Which operators carry a lower bound: 6 electrons in 6 orbitals of propadienone with its C1–C2 bond stretched to 2.05 Å

Propadienone (C₃H₂O, SMILES C=C=C=O, with its heavy atoms numbered from the left), with its C1–C2 bond stretched from 1.31 to 2.05 Å. Bond lengths in Å: C2–C3 1.27; C1–H6 1.08. We keep 6 electrons in 6 localized RHF/6-31G* orbitals, and freeze the other 22. Filled in the mean field: 1 = σ(C1–C2), 2 = σ(C1–H6), 3 = π(C1–C2–C3). Empty: 4 = π*(C1–C2), 5 = σ*(C1–H6), 6 = σ*(C1–C2).

Let a_p and b_p remove an up and a down electron from orbital p, and E_pq = a_p†a_q + b_p†b_q. Then H = Σ h_pq E_pq + ½ Σ (pq|rs) (E_pq E_rs − δ_qr E_ps) is defined by these rounded integrals, with h_pq = h_qp and (pq|rs) = (qp|rs) = (rs|pq). Any others are set to zero. That can drop small repulsion integrals. With that and the rounding, this H is only a model of the active space. Energies are in millihartree.
h11 = −2511, h22 = −2749, h33 = −1975, h44 = −2144, h55 = −1782, h66 = −2213, h12 = −103, h15 = −16, h16 = −125, h25 = −227, h26 = −61, h34 = −190, h56 = −54
(11|11) = 527, (11|22) = 354, (11|33) = 373, (11|44) = 407, (11|55) = 344, (11|66) = 532, (22|22) = 716, (22|33) = 272, (22|44) = 410, (22|55) = 646, (22|66) = 386, (33|33) = 373, (33|44) = 355, (33|55) = 262, (33|66) = 388, (44|44) = 445, (44|55) = 388, (44|66) = 441, (55|55) = 643, (55|66) = 374, (66|66) = 573
(12|12) = 17, (13|13) = 29, (14|14) = 20, (15|15) = 16, (16|16) = 163, (23|23) = 12, (24|24) = 34, (25|25) = 153, (26|26) = 23, (34|34) = 127, (36|36) = 19, (45|45) = 20, (46|46) = 30, (56|56) = 19
(11|12) = 27, (11|15) = −10, (11|25) = 68, (11|26) = 29, (22|15) = 32, (22|16) = 115, (22|25) = 19, (22|26) = −11, (22|34) = 126, (33|12) = 11, (33|16) = −43, (33|25) = 42, (33|26) = 13, (33|34) = −49, (44|12) = 12, (44|16) = 44, (44|25) = 87, (44|26) = 10, (44|34) = 54, (55|12) = −12, (55|15) = 29, (55|16) = 110, (55|25) = −20, (55|26) = −11, (55|34) = 115, (66|12) = 23, (66|15) = −12, (66|25) = 85, (66|26) = 25
(12|25) = 20, (12|26) = 18, (12|56) = 11, (13|24) = 11, (13|46) = 27, (14|24) = 10, (14|36) = 18, (15|25) = −16, (15|56) = 15, (16|25) = 40, (16|34) = 111, (16|56) = −11, (23|24) = 20, (23|45) = 13, (24|35) = 12, (24|45) = 23, (24|46) = 12, (25|26) = 11, (25|34) = 36, (25|56) = −11, (26|56) = 15, (34|56) = −10, (35|45) = 11

E₀ is the lowest energy of this finite-basis H for 6 electrons with total spin 0. ⟨H⟩ is linear in the moments γ_pq = ⟨E_pq⟩ and Γ(pq|rs) = ⟨E_pq E_rs⟩ − δ_qr γ_ps, the spin-free one- and two-electron reduced density matrices (RDMs). As H is real, we can take the state to be real, with γ_pq = γ_qp and Γ(pq|rs) = Γ(rs|pq) = Γ(qp|sr). Minimizing ⟨H⟩ over all values of the moments that meet a chosen set of necessary conditions is a semidefinite program, and gives a lower bound (the variational 2-RDM method, or bootstrap).

Our operators are the excitations E_pq, the triplet excitations M_pq = √6 b_p†a_q, the singlet pairs S_pq = b_q a_p + b_p a_q, the triplet pairs T_pq = √6 a_q a_p, the hole pairs S† and T†, and c_p = √2 a_p and c†. The square roots only clear fractions. Averaging a state over all directions of its spin leaves γ and Γ unchanged, so we always do so, for trial states too. Then γ and Γ determine the averages of our operators' products. Normal ordering gives
⟨E_pq†E_rs⟩ = δ_pr γ_qs + Γ(qp|rs)
⟨M_pq†M_rs⟩ = 3δ_pr γ_qs − Γ(qp|rs) − 2Γ(qs|rp)
⟨S_pq†S_rs⟩ = Γ(pr|qs) + Γ(ps|qr)
For holes, add 2δ_pq w_rs + 2δ_rs w_pq − δ_ps w_rq − δ_rq w_ps to each Γ(pq|rs), where w = δ − γ.

The N-representability conditions that we impose are:
- Sum rules, two for the number of electrons and one for the total spin: Σ γ_pp = 6, Σ_r Γ(pq|rr) = 5γ_pq and Σ_r Γ(pr|rq) = −γ_pq.
- Box bounds: 0 ≤ γ_pp ≤ 2, 0 ≤ Γ(pp|qq) ≤ 4, and any other γ is within ±1 and Γ within ±2.
- ⟨A†A⟩ ≥ 0 for each single operator A above.
- The square O†O has ⟨O†O⟩ ≥ 0 for every real combination O of the operators in a chosen basis, so that their moment matrix ⟨A†B⟩ is positive semidefinite. It has a block for each type of operator, and the constant 1 counts as type E. Complete blocks give the P (S, T), Q (S†, T†) and G (E, M) conditions.

This H is small enough to diagonalize, so we do that first. To make a trial state, we take the main kets of the exact lowest state, and optimize and round their amplitudes. This trial state, which we don't normalize, gives an upper bound. In its kets, pq creates the singlet pair a_p†b_q† + a_q†b_p†, and pp creates a_p†b_p†.
ψ = 200|11 22 33⟩ − 59|11 22 44⟩ + 30|11 22 34⟩ − 30|22 33 66⟩ − 17|11 33 55⟩ + 14|22 44 66⟩ + 13|13 22 46⟩ − 10|16 22 34⟩ − 9|16 22 33⟩ + 6|16 22 44⟩ − 5|11 22 66⟩ + 5|11 23 45⟩ + 5|11 44 55⟩ − 5|15 22 33⟩ − 5|22 33 44⟩ − 4|11 25 33⟩ − 3|11 26 33⟩ − 3|11 33 44⟩ − 3|11 34 55⟩ − 3|16 25 33⟩ + 3|33 55 66⟩ + 2|11 25 44⟩ − 2|11 33 56⟩ − 2|11 33 66⟩ − 2|12 33 55⟩ − 2|22 34 66⟩ − |13 46 55⟩ + |16 25 44⟩ + |16 34 55⟩ + |25 34 66⟩
Its energy is U ≈ −9097.847, and its correlation energy, counted from its first ket, is 124. The orbitals hold 1.91, 1.98, 1.77, 0.23, 0.02 and 0.09 electrons. By the gap we mean U minus the lower bound, and by a gain or loss a rise or fall of the lower bound. We also use E₀ to judge our progress and decide when to stop.

We start with all 157 operators in the basis. The bound is then −9110.15, and the gap is 12.30. Adding the T1 and T2 conditions as well, ⟨O†O + OO†⟩ ≥ 0 for every cubic O, would leave 2.831. The question is which of our operators the bound needs, if we let the gap grow to a limit of about 68. Choices are made before rounding, and ties or very near ties are broken arbitrarily. Gains, losses and computed bounds follow from the rounded gaps, so a very small gain or loss shows as zero. Moments, matrix entries, weights and other diagnostics are each rounded from unrounded values, so they can disagree in the last digits, or show as zero when small. Numbers are computed in floating point unless they are called proved. Proved bounds are rounded outwards, and the windows between them come from the printed numbers, as do percentages. By the minimizer we mean the optimal moments, taken near their analytic centre if they aren't unique.

Leaving aside the smallest blocks:
block | operators | gap without it | gap with no other block
E | 37 | 338 | 80.7
M | 36 | 18.08 | 1466
S | 21 | 14.85 | 3850
S† | 21 | 16.36 | 3773
T | 15 | 12.40 | 9392
T† | 15 | 12.55 | 9500

The dual solution is a certificate: it writes ⟨H⟩ as the bound plus nonnegative terms, such as weighted squares. A term's slack is its value in ψ, so the slacks add up to the gap and show where the bound, or ψ, falls short. In a tight certificate, an operator's square can therefore have a large weight only if the operator nearly annihilates ψ. A certificate's split into squares isn't unique, so squares that we quote in different places can come from different splits.

These are some of the certificate's main squares:
weight | operator | slack
343 | E25 + 0.21 E44 + 0.21 E66 − 0.74 + … | 0.7
284 | E11 + 0.98 E66 + 0.84 E33 − 3.6 + … | 1.4
220 | E16 + 0.32 E34 + 0.25 E43 + 0.48 + … | 2.0
78 | M25 − 0.37 M66 − 0.37 M44 − 0.27 M11 + … | 0.5
51 | E34 + 0.34 E21 + 0.3 E43 − 0.27 E33 + … | 1.0
48 | M66 + 0.94 M11 + 0.79 M44 + 0.67 M33 + … | 0.6
38 | E44 + 0.99 E33 + 0.39 E21 − 2.13 + … | 0.3
33 | E46 + 0.68 E31 + 0.33 E36 − 0.23 E23 + … | 0.4
20 | M16 + 0.22 M34 − 0.2 M15 − 0.19 M61 + … | 0.2
Since E25 puts an electron into the nearly full σ(C1–H6), it nearly annihilates ψ, and its square averages to only 0.019 there.
The sum E11 + E66 counts the electrons in σ(C1–C2) and σ*(C1–C2) together, and that number fluctuates much less than its parts: its variance is 0.0061 in ψ, against 0.13 for E11 alone.
To see why E16 and E43 go together, note that E16|16 22 34⟩ = 2 E43|11 22 33⟩ and E16|13 22 46⟩ = −E43|11 22 33⟩. In ψ, |16 22 34⟩, |13 22 46⟩ and |11 22 33⟩ have amplitudes −10, 13 and 200, so they cancel in E16 + 0.17 E43. Its square averages to 0.061 in ψ, against 0.10 for E16 alone.

We first remove the whole of blocks T, c and c†, which leaves a gap of 12.40. We then try removing each operator in turn, and drop E55, M13, M14, M21, M22, M23, M24, M26, M31, M32, M35, M36, M41, M42, M45, M46, M53, M54, M56, M63, M64, S15, S24, S26, S35, S36, S56, S14†, S15†, S25†, S26†, S35†, T12†, T13†, T14†, T15†, T23†, T24†, T35†, T36†, T45† and T46†, which add little. That leaves a gap of 12.72. From here we remove one operator at a time. Removing an operator is like adding an infinite ε to its diagonal entry in the moment matrix. As ε grows, the bound falls at the rate Z, the operator's diagonal entry in the certificate's Gram matrix. But Z shrinks as other operators take over, at first over the range r = −Z/(dZ/dε). So Zr is a rough guide to the loss. It is usually too low, and far too low if the others can't take over fully. One extra solve gives Z and r for every operator, from the interior-point solver's Hessian on the central path at a barrier weight of gap/200. The first time, we try every removal by solving again. After that we try the four with the least Zr, five at random, and those that lost least when last tried. We take the one that loses least, and the tables show it with a random sample of the others that we tried.

Next we remove these, with the gap after each: T26† → 12.75; S45† → 12.79; S24† → 12.79; S23† → 12.83; S14 → 12.88; S23 → 12.93; T56† → 13.01; S36† → 13.09; S13† → 13.15; S46† → 13.15; S56† → 13.22; E53 → 13.34; M12 → 13.51.

With 75 operators left, the gap is 13.51. We try 11 removals, and show 7.
operator | Z | r | Zr | loss
E35 | 16 | 0.014 | 0.22 | 0.29
M15 | 3.1 | 0.068 | 0.21 | 0.69
M34 | 3.8 | 0.064 | 0.24 | 1.54
M55 | 19 | 0.0092 | 0.17 | 0.20
S13 | 1.4 | 0.67 | 0.94 | 1.49
S25 | 108 | 0.0076 | 0.82 | 0.84
S12† | 6.0 | 0.028 | 0.17 | 0.36
We remove M55, which flips the spin in σ*(C1–H6). That makes E22 matter more: its loss rises from 0.57 to 44.5.
The new minimizer has Γ(44|55) = 0.034 (0.006 in ψ) and Γ(44|44) = 0.183 (0.156 in ψ). For A = M55, B = M44, C = M66 and D = M34,
⟨A†A⟩ = 3γ55 − 3Γ(55|55) = 0.010
⟨A†B⟩ = −Γ(44|55) − 2Γ(45|54) = −0.039, ⟨B†B⟩ = 3γ44 − 3Γ(44|44) = 0.231
⟨A†C⟩ = −Γ(55|66) − 2Γ(56|65) = 0.001, ⟨B†C⟩ = −Γ(44|66) − 2Γ(46|64) = −0.082, ⟨C†C⟩ = 3γ66 − 3Γ(66|66) = 0.13
⟨A†D⟩ = −Γ(34|55) − 2Γ(35|54) = −0.004, ⟨B†D⟩ = −3Γ(34|44) = 0.291, ⟨C†D⟩ = −Γ(34|66) − 2Γ(36|64) = −0.030, ⟨D†D⟩ = 3γ44 − 2Γ(33|44) − Γ(34|43) = 0.59
So O = A + 0.5B + 0.3C − 0.2D has ⟨O†O⟩ = −0.013, against 0.025 in ψ.

With 74 operators left, the gap is 13.71. We try 10 removals, and show 7.
operator | Z | r | Zr | loss
E35 | 19 | 0.017 | 0.32 | 0.31
M52 | 1.1 | 1.8 | 2.0 | 1.93
M65 | 2.2 | 0.072 | 0.16 | 0.21
S45 | 3.0 | 0.050 | 0.15 | 0.28
S34† | 9.1 | 0.030 | 0.27 | 0.67
T25† | 8.9 | 0.021 | 0.19 | 0.23
T34† | 10 | 0.063 | 0.63 | 0.88
We remove M65, which moves an electron from σ*(C1–H6) to σ*(C1–C2) and flips its spin. That makes the constant matter more: its loss rises from 182.7 to 441.
The new minimizer has Γ(56|66) = −0.011 (0.000 in ψ; coefficient 0 in ⟨H⟩) and Γ(55|66) = 0.024 (0.002 in ψ). For A = M65, B = M66, C = M44 and D = M34,
⟨A†A⟩ = 3γ55 − 2Γ(55|66) − Γ(56|65) = 0.036
⟨A†B⟩ = 3γ56 − 3Γ(56|66) = 0.068, ⟨B†B⟩ = 3γ66 − 3Γ(66|66) = 0.126
⟨A†C⟩ = −Γ(44|56) − 2Γ(45|64) = 0.004, ⟨B†C⟩ = −Γ(44|66) − 2Γ(46|64) = −0.081, ⟨C†C⟩ = 3γ44 − 3Γ(44|44) = 0.230
⟨A†D⟩ = −Γ(34|56) − 2Γ(36|54) = −0.018, ⟨B†D⟩ = −Γ(34|66) − 2Γ(36|64) = −0.029, ⟨C†D⟩ = −3Γ(34|44) = 0.292, ⟨D†D⟩ = 3γ44 − 2Γ(33|44) − Γ(34|43) = 0.58
So O = A − 0.7B − 0.6C + 0.3D has ⟨O†O⟩ = −0.039, against 0.074 in ψ.

Next we remove these, with the gap after each: T25† → 14.10; E63 → 14.46; S12 → 14.96.

With 70 operators left, the gap is 14.96. We try 12 removals, and show 8.
operator | Z | r | Zr | loss
E12 | 6.2 | 0.11 | 0.68 | 7.53
E23 | 20 | 0.033 | 0.66 | 0.90
E64 | 3.9 | 0.081 | 0.32 | 1.24
M15 | 2.9 | 0.091 | 0.26 | 0.84
M62 | 0.059 | 4.8 | 0.28 | 0.47
S34 | 9.0 | 0.028 | 0.25 | 0.80
S12† | 5.9 | 0.043 | 0.25 | 0.84
T16† | 16 | 0.029 | 0.46 | 0.58
We remove M62, which moves an electron from σ(C1–H6) to σ*(C1–C2) and flips its spin.
The new minimizer has Γ(25|25) = −0.197 (−0.168 in ψ; coefficient 153 in ⟨H⟩) and Γ(23|45) = −0.060 (−0.031 in ψ; coefficient 26 in ⟨H⟩). For A = M25, B = M34, C = M52 and D = M62,
⟨A†A⟩ = 3γ55 − 2Γ(22|55) − Γ(25|52) = 0.0707
⟨A†B⟩ = −2Γ(23|45) − Γ(25|43) = 0.0976, ⟨B†B⟩ = 3γ44 − 2Γ(33|44) − Γ(34|43) = 0.591
⟨A†C⟩ = −3Γ(25|25) = 0.5911, ⟨B†C⟩ = −2Γ(24|35) − Γ(25|34) = 0.233, ⟨C†C⟩ = 3γ22 − 2Γ(22|55) − Γ(25|52) = 5.90
⟨A†D⟩ = −3Γ(25|26) = 0.128, ⟨B†D⟩ = −2Γ(24|36) − Γ(26|34) = −0.14, ⟨C†D⟩ = −2Γ(22|56) − Γ(25|62) = −0.02, ⟨D†D⟩ = 3γ22 − 2Γ(22|66) − Γ(26|62) = 5.65
So O = A − 0.13B − 0.1C − 0.03D has ⟨O†O⟩ = −0.0017, against 0.0075 in ψ.

Next we remove S45, which leaves a gap of 15.84.

With 68 operators left, the gap is 15.84. We try 12 removals, and show 9.
operator | Z | r | Zr | loss
E14 | 41 | 0.039 | 1.6 | 3.56
E52 | 4.9 | 1.3 | 6.4 | 11.61
E54 | 2.1 | 0.16 | 0.34 | 0.44
M61 | 0.88 | 1.1 | 1.0 | 2.36
S25 | 61 | 0.0079 | 0.48 | 0.42
S34 | 10 | 0.028 | 0.28 | 0.80
S44 | 18 | 0.088 | 1.6 | 1.77
S12† | 6.3 | 0.044 | 0.28 | 0.80
T16† | 17 | 0.030 | 0.51 | 0.66
We remove S25, which takes a singlet pair from σ(C1–H6) and σ*(C1–H6).
The new minimizer has Γ(12|65) = −0.016 (−0.001 in ψ; coefficient 22 in ⟨H⟩) and Γ(16|16) = −0.32 (−0.29 in ψ; coefficient 163 in ⟨H⟩). For A = S25, B = S66, C = S16 and D = S11,
⟨A†A⟩ = Γ(22|55) + Γ(25|52) = 0.0031
⟨A†B⟩ = 2Γ(26|56) = −0.0048, ⟨B†B⟩ = 2Γ(66|66) = 0.127
⟨A†C⟩ = Γ(12|65) + Γ(15|62) = −0.0162, ⟨B†C⟩ = 2Γ(16|66) = 0.039, ⟨C†C⟩ = Γ(11|66) + Γ(16|61) = 0.072
⟨A†D⟩ = 2Γ(12|15) = −0.002, ⟨B†D⟩ = 2Γ(16|16) = −0.648, ⟨C†D⟩ = 2Γ(11|16) = −0.290, ⟨D†D⟩ = 2Γ(11|11) = 3.73
So O = A + 0.5B + 0.4C + 0.1D has ⟨O†O⟩ = −0.0069, against 0.013 in ψ.

With 67 operators left, the gap is 16.26. We try 13 removals, and show 8.
operator | Z | r | Zr | loss
E33 | 257 | 0.055 | 14 | 718
E54 | 2.0 | 0.17 | 0.34 | 0.54
M51 | 0.082 | 3.3 | 0.27 | 0.40
S22 | 0.58 | 1.0 | 0.58 | 1.04
S33 | 1.8 | 0.52 | 0.94 | 2.83
S12† | 5.6 | 0.043 | 0.24 | 0.71
S34† | 9.0 | 0.030 | 0.27 | 0.83
T16† | 20 | 0.035 | 0.70 | 0.89
We remove M51, which moves an electron from σ(C1–C2) to σ*(C1–H6) and flips its spin.

With 66 operators left, the gap is 16.66. We try 9 removals, and show 6.
operator | Z | r | Zr | loss
E11 | 278 | 0.050 | 14 | 498
E43 | 26 | 3.1 | 81 | 130.1
E54 | 2.0 | 0.17 | 0.34 | 0.48
M15 | 2.4 | 0.084 | 0.20 | 0.55
S33 | 1.8 | 0.54 | 1.0 | 2.82
S12† | 6.0 | 0.039 | 0.23 | 0.70
We remove E54, which moves an electron from π*(C1–C2) to σ*(C1–H6).
The new minimizer has γ33 = 1.73 (1.77 in ψ) and Γ(23|45) = −0.07 (−0.03 in ψ; coefficient 26 in ⟨H⟩). For A = E23, B = E24, C = E14 and D = E54,
⟨A†A⟩ = γ33 + Γ(23|32) = 0.021
⟨A†B⟩ = γ34 + Γ(23|42) = −0.0083, ⟨B†B⟩ = γ44 + Γ(24|42) = 0.012
⟨A†C⟩ = Γ(14|32) = 0.006, ⟨B†C⟩ = Γ(14|42) = 0.001, ⟨C†C⟩ = γ44 + Γ(14|41) = 0.009
⟨A†D⟩ = Γ(23|45) = −0.068, ⟨B†D⟩ = Γ(24|45) = −0.013, ⟨C†D⟩ = Γ(14|45) = 0.005, ⟨D†D⟩ = γ44 + Γ(45|54) = 0.26
So O = A + 0.7B − 0.5C + 0.3D has ⟨O†O⟩ = −0.014, against 0.025 in ψ.

Next we remove these, with the gap after each: M15 → 17.60; S16 → 18.03.

With 63 operators left, the gap is 18.03. We try 12 removals, and show 5.
operator | Z | r | Zr | loss
E42 | 1.3 | 1.2 | 1.6 | 2.81
S33 | 1.9 | 0.63 | 1.2 | 2.98
S12† | 6.2 | 0.027 | 0.17 | 0.57
S66† | 0.86 | 0.89 | 0.77 | 1.67
T34† | 5.8 | 0.070 | 0.41 | 0.68
We remove S12†, which puts a singlet pair into σ(C1–C2) and σ(C1–H6).
The new minimizer has Γ(12|22) = −0.030 (−0.002 in ψ; coefficient 0 in ⟨H⟩) and Γ(14|24) = −0.11 (0.00 in ψ; coefficient 20 in ⟨H⟩). For A = S12†, B = S22† and C = S44†,
⟨A†A⟩ = 2 − γ11 − γ22 + Γ(11|22) + Γ(12|21) = 0.036
⟨A†B⟩ = −2γ12 + 2Γ(12|22) = −0.065, ⟨B†B⟩ = 4 − 4γ22 + 2Γ(22|22) = 0.07
⟨A†C⟩ = 2Γ(14|24) = −0.21, ⟨B†C⟩ = 2Γ(24|24) = −0.17, ⟨C†C⟩ = 4 − 4γ44 + 2Γ(44|44) = 3.31
So O = A + 0.8B + 0.1C has ⟨O†O⟩ = −0.059, against 0.043 in ψ.

Next we remove these, with the gap after each: M33 → 19.10; M11 → 19.19; T16† → 19.72; T34† → 19.72; M66 → 20.60; S22 → 21.44.

With 56 operators left, the gap is 21.44. We try 13 removals, and show 6.
operator | Z | r | Zr | loss
E24 | 62 | 0.10 | 6.2 | 160.0
E34 | 88 | 0.32 | 28 | 258.8
M34 | 4.2 | 0.13 | 0.55 | 2.35
M52 | 1.1 | 3.0 | 3.3 | 4.12
S11 | 0.67 | 1.1 | 0.74 | 0.90
S13 | 1.0 | 0.66 | 0.66 | 0.61
We remove S13, which takes a singlet pair from σ(C1–C2) and π(C1–C2–C3).
The new minimizer has Γ(44|66) = 0.010 (0.05 in ψ), Γ(16|34) = −0.34 (−0.28 in ψ; coefficient 222 in ⟨H⟩), Γ(11|33) = 3.25, Γ(13|31) = −1.62, Γ(14|36) = −0.01 and Γ(46|64) = 0.008. For O = S46 + 0.2 S13,
⟨O†O⟩ = [Γ(44|66) + Γ(46|64)] + 0.04[Γ(11|33) + Γ(13|31)] + 0.4[Γ(14|36) + Γ(16|34)] = 0.018 + 0.065 − 0.140 = −0.057, against 0.0093 in ψ.

Next we remove these, with the gap after each: S46 → 22.05; S11 → 22.89; S66 → 24.36.

With 52 operators left, the gap is 24.36. We try 8 removals, and show 5.
operator | Z | r | Zr | loss
E26 | 53 | 0.082 | 4.3 | 29.0
E42 | 1.5 | 1.2 | 1.8 | 3.06
S33 | 0.92 | 0.37 | 0.34 | 0.27
S55† | 0.88 | 1.4 | 1.2 | 2.45
S66† | 2.2 | 2.5 | 5.5 | 38.1
We remove S33, which takes a singlet pair from π(C1–C2–C3).
The new minimizer has Γ(45|45) = −0.062 (0.00 in ψ; coefficient 20 in ⟨H⟩), Γ(34|34) = −0.55 (−0.51 in ψ; coefficient 127 in ⟨H⟩), Γ(33|33) = 1.68, Γ(35|35) = 0.07, Γ(44|44) = 0.166 and Γ(55|55) = 0.03. For O = S44 + 0.6 S55 + 0.3 S33,
⟨O†O⟩ = 2Γ(44|44) + 0.72Γ(55|55) + 0.18Γ(33|33) + 2.4Γ(45|45) + 1.2Γ(34|34) + 0.72Γ(35|35) = 0.332 + 0.022 + 0.302 − 0.149 − 0.660 + 0.050 = −0.103, against 0.023 in ψ.

Next we remove these, with the gap after each: M44 → 25.98; S55† → 28.51; S16† → 30.9; S34† → 32.6; S11† → 34.9.

With 46 operators left, the gap is 34.9. We try 14 removals, and show 7.
operator | Z | r | Zr | loss
E11 | 318 | 0.26 | 83 | 1553
E36 | 27 | 0.12 | 3.2 | 74.5
E41 | 4.1 | 2.4 | 10 | 43.6
E52 | 7.6 | 1.6 | 12 | 16.0
E62 | 1.3 | 2.1 | 2.7 | 5.6
S55 | 6.6 | 0.16 | 1.1 | 83.4
S22† | 11 | 0.072 | 0.79 | 2.5
We remove S22†, which puts a singlet pair into σ(C1–H6).
The new minimizer has Γ(24|24) = −0.27 (−0.02 in ψ; coefficient 34 in ⟨H⟩) and Γ(36|36) = −0.42 (−0.04 in ψ; coefficient 19 in ⟨H⟩). For A = S22†, B = S33†, C = S44† and D = S66†,
⟨A†A⟩ = 4 − 4γ22 + 2Γ(22|22) = 0.05
⟨A†B⟩ = 2Γ(23|23) = −0.01, ⟨B†B⟩ = 4 − 4γ33 + 2Γ(33|33) = 0.60
⟨A†C⟩ = 2Γ(24|24) = −0.53, ⟨B†C⟩ = 2Γ(34|34) = −1.11, ⟨C†C⟩ = 4 − 4γ44 + 2Γ(44|44) = 3.17
⟨A†D⟩ = 2Γ(26|26) = −0.54, ⟨B†D⟩ = 2Γ(36|36) = −0.84, ⟨C†D⟩ = 2Γ(46|46) = −0.12, ⟨D†D⟩ = 4 − 4γ66 + 2Γ(66|66) = 3.69
So O = A + 0.8B + 0.4C + 0.3D has ⟨O†O⟩ = −0.63, against 0.39 in ψ.

With 45 operators left, the gap is 37.4. We try 16 removals, and show 7.
operator | Z | r | Zr | loss
E23 | 15 | 0.054 | 0.81 | 77.1
E31 | 25 | 0.36 | 9.0 | 65.9
E36 | 24 | 0.12 | 2.9 | 74.1
E41 | 4.1 | 2.3 | 9.4 | 43.5
E42 | 5.4 | 3.4 | 18 | 68.2
M34 | 1.9 | 0.60 | 1.1 | 3.8
M61 | 1.5 | 4.3 | 6.5 | 13.1
We remove M34, which moves an electron from π*(C1–C2) to π(C1–C2–C3) and flips its spin.

With 44 operators left, the gap is 41.2. We try 9 removals, and show 8.
operator | Z | r | Zr | loss
E23 | 19 | 0.046 | 0.87 | 78.2
E56 | 11 | 0.17 | 1.9 | 45.4
E61 | 19 | 2.4 | 46 | 81.2
M16 | 34 | 1.3 | 44 | 20.6
M43 | 1.0 | 6.3 | 6.3 | 9.4
M52 | 1.5 | 4.5 | 6.8 | 12.0
S55 | 6.6 | 0.17 | 1.1 | 83.5
S44† | 2.9 | 2.2 | 6.4 | 11.4
We remove M43, which moves an electron from π(C1–C2–C3) to π*(C1–C2) and flips its spin.

With 43 operators left, the gap is 50.6. We try 11 removals, and show 9.
operator | Z | r | Zr | loss
E16 | 221 | 1.6 | 354 | 416
E22 | 11 | 0.23 | 2.5 | 225.5
E23 | 29 | 0.058 | 1.7 | 79.5
E36 | 45 | 0.85 | 38 | 139.1
E56 | 9.5 | 0.20 | 1.9 | 44.4
E61 | 21 | 2.2 | 46 | 86.0
M61 | 1.5 | 4.2 | 6.3 | 12.5
S55 | 7.4 | 0.17 | 1.3 | 83.3
S44† | 2.6 | 2.3 | 6.0 | 11.0
We remove S44†, which puts a singlet pair into π*(C1–C2).

Every removal that we try now would take the gap past our limit, so we stop. A check of all the removals shows that the cheapest, of M52, would raise it to 73.6. We end with these 42 operators, for which the bound is −9159.4 and the gap is 61.6:
Block E: all but E53, E54, E55 and E63
Block M: M16, M25, M52, M61
Block S: S34, S44, S55
Block S†: S33†, S66†

Losses don't add. Two operators that can stand in for each other lose more together than the sum, and two that need each other lose less. We try a random 40 of the 669 pairs that share an orbital or a block. These are the three that lose most relative to the sum, the two that lose least, and three more at random:
A | B | without A | without B | without both
E22 | E65 | 225.5 | 56.5 | 317
E24 | E25 | 235.6 | 197.6 | 454
E24 | E45 | 235.6 | 202.4 | 350
E24 | E64 | 235.6 | 60.0 | 342
E32 | E42 | 83.8 | 112.3 | 353
E36 | E51 | 139.3 | 36.7 | 174.9
E36 | E52 | 139.3 | 17.2 | 157.5
E65 | M52 | 56.5 | 12.0 | 67.2

The sum-of-squares certificate for the conditions that we chose, rounded to rational numbers and verified in exact arithmetic, proves E₀ ≥ −9159.5. These are some of its main squares:
weight | operator | slack
347 | E25 + 0.3 E44 + 0.3 E66 − 1.1 + … | 3
292 | E11 + 0.98 E66 + 0.84 E33 − 3.57 + … | 3
210 | E16 + 0.28 E34 + 0.28 E43 + 0.56 + … | 4
78 | E34 + 0.4 E43 − 0.25 E33 + 0.16 E44 + … | 4
76 | M25 − 0.13 M52 + 0.11 M16 + … | 1
34 | M16 − 0.2 M61 + … | 1
The sum E11 + E66 counts the electrons in σ(C1–C2) and σ*(C1–C2) together, and that number fluctuates much less than its parts: its variance is 0.0061 in ψ, against 0.13 for E66 alone.

With the trial state, we have proved −9159.5 ≤ E₀ ≤ −9097.8, a window of 61.7, or 50% of ψ's correlation energy. Our earlier diagonalization gave E₀ ≈ −9099.5, so the lower bound is off by 60.0 and the upper by 1.7.